The 3dδ level of ClNa²⁷⁺ at R = 0.4 bohr

An electron in ℝ³ has H = −½Δ − 17/r_A − 11/r_B in atomic units, with A and B fixed 0.4 apart. In ξ = (r_A+r_B)/0.4 and η = (r_B−r_A)/0.4, 3dδ has axial angular momentum m = 2, no node in ξ and no node in η. We enclose the 3dδ eigenvalue E.

Bounds are rounded outwards (lower ones down, upper ones up). Gaps and percentages come from the printed numbers, unless stated otherwise.

At R = 0 the level is the 3d state of charge 28, at −392/9. At large R, 3dδ becomes A's n = 3 parabolic state with n₁ = 0, n₂ = 0, at −289/18.

With E = −(25/2)p², 2r_Ar_B(H−E) splits into
X = −∂(ξ²−1)∂ + 4/(ξ²−1) + p²(ξ²−1) − 11.2ξ on ξ > 1 and Y = −∂(1−η²)∂ + 4/(1−η²) + p²(1−η²) − 2.4η on |η| < 1.
Let α be X's lowest eigenvalue, and β Y's lowest. Both grow with p, and they cancel at the p of 3dδ. So any p and λ with α ≥ λ ≥ −β prove E ≥ −(25/2)p², and the reverse inequalities prove the reverse.

For a lower bound take p = 1.695 and λ = −8.2, and put ν = 11.2/2p = 1120/339 and x = 3.39(ξ−1). Expand in Laguerre functions, f = x e^(−x/2) Σ cₖLₖ⁽²⁾(x), whose squared norms go as the binomials C(k+2,2). X is the diagonal 6.78(k+3/2) − ν(ν−1) − 11.2, plus D†D with D = x d/dx + x/2 − 781/339, minus 6.78/(x+6.78). D†D is a sum of squares that link neighbouring k. The last term is −1 plus more squares, since f²x/(x+6.78) is the minimum of (f−d)² + xd²/6.78 over a second series d with coefficients dₖ. Dropping the squares that reach k ≥ 2 can only lower X + 8.2. It leaves a diagonal tail ≥ 12.1 and this form, exact in the proof and rounded here:
−1.441c₀² + 16.02c₁² + (1.304c₀ + 3c₁)² + (c₀ − d₀)² + 3(c₁ − d₁)² + 0.4425(d₀ − d₁)².
Gaussian elimination, here and below on the exact form, gives the pivots 1.44 (d₀), 0.565 (c₀), 3.14 (d₁), 0.703 (c₁). Each negative one counts an eigenvalue under λ, and with no negative pivot, α ≥ −8.2.

On series Σ (2l+1)uₗPₗ⁽²⁾(η) of associated Legendre functions, Y − 8.2 has the form Σ C(l+2,4)[(2l+1)(l²+l−10.6)uₗ² + 2.4(l+3)(uₗ−uₗ₊₁)² + 2.873025(l+3)(l+4)(uₗ−uₗ₊₂)²/(2l+3)]. Dropping the squares that reach l ≥ 6 leaves a tail ≥ 31.4 and this symmetric 4×4 band matrix:
l | diagonal | to l+1 | to l+2 | pivot
2 | 1.313 | −12 | −12.31 | 1.31
3 | 200.0 | −72 | −67.04 | 90.4
4 | 1605 | −252 | – | 1113
5 | 7788 | – | – | 7602
With no negative pivot, β ≥ 8.2 and E ≥ −(25/2)(1.695)² ≥ −35.92.

For an upper bound keep every square, but set the coefficients with k ≥ 2 or l ≥ 6 to zero, which can only raise α and β. At p = 1.68, λ = −8.3 and ν = 10/3, X + 8.3 gives
−1.598c₀² + 15.37c₁² + (1.333c₀ + 3c₁)² + 3(0.3333c₁)² + (c₀ − d₀)² + 3(c₁ − d₁)² + 0.4464(d₀ − d₁)² + 1.786d₁²,
which is about −2.7 at (d₀, c₀, d₁, c₁) = (4, 6, 0, −1), so α < −8.3. Y − 8.3 gives Σ C(l+2,4)[(2l+1)(l²+l−10.7)uₗ² + 2.4(l+3)(uₗ−uₗ₊₁)² + 2.8224(l+3)(l+4)(uₗ−uₗ₊₂)²/(2l+3)], which is about −6.8 at (u₂, u₃, u₄, u₅) = (12, 1, 0, 0). So β < 8.3 and E < −35.28.

Keeping N Laguerre and L Legendre terms, and tuning p, gives these bounds on E. The spreads are the distances between the two bounds on α, and on β, at the true p.
N | L | α spread | β spread | lower | upper | gap/(−E) | time
0 | 0 | – | – | −57.3 | none | – | 8 ms
2 | 2 | 0.007 | 2 | −44.4 | −35.5 | 25% | 10 ms
2 | 4 | 0.007 | 0.004 | −35.676 | −35.645 | 0.087% | 9 ms
3 | 6 | 6×10⁻⁵ | 2×10⁻⁶ | −35.65084 | −35.65067 | 0.00048% | 9 ms
4 | 6 | 2×10⁻⁶ | 2×10⁻⁶ | −35.6507353 | −35.6507260 | 2.6×10⁻⁵% | 7 ms
5 | 8 | 1×10⁻⁷ | 2×10⁻¹⁰ | −35.65072800 | −35.65072768 | 9.0×10⁻⁷% | 9 ms
The first row, with no squares, solves 6p + 5.6/p − 31.36/p² = 8.6. With long cuts but one whole group of squares omitted, the bound is −44.1 without p²(1−η²) (24% too low), −41.9 without 2.4(1−η) (18% too low), −38.4 without D†D (7.7% too low) and −36.53 without the differences of the dₖ (2.5% too low).

Uncertified, the eigenfunctions of X and Y for 3dδ have ⟨ξ⟩ = 2.167, ⟨ξ²⟩ = 5.100, ⟨η⟩ = 0.132 and ⟨η²⟩ = 0.165. So ⟨1/r_A⟩ = 5(2.167 + 0.132)/(5.100 − 0.165) = 2.33, ⟨1/r_B⟩ = 5(2.167 − 0.132)/(5.100 − 0.165) = 2.06. Their unrounded values give ⟨−½Δ⟩ = 26.6 and, by the virial theorem, dE/dR = 23.

Changing B's charge at R = 0.4, cuts that reach a gap of 0.01% before rounding give:
Z_B | p | N | L | E
0 | 1.1 | 2 | 5 | [−16.056, −16.055]
2.75 | 1.3 | 2 | 5 | [−20.398, −20.395]
5.5 | 1.4 | 3 | 5 | [−25.105, −25.104]
8.25 | 1.6 | 3 | 5 | [−30.185, −30.184]
11 | 1.7 | 3 | 5 | [−35.652, −35.650]
13.75 | 1.8 | 3 | 5 | [−41.534, −41.532]
16.5 | 2.0 | 3 | 5 | [−47.871, −47.870]
The lowest m = 2 level is concave in Z_B, with slope −⟨1/r_B⟩, so the chords beside 11 prove 1.98 ≤ ⟨1/r_B⟩ ≤ 2.14.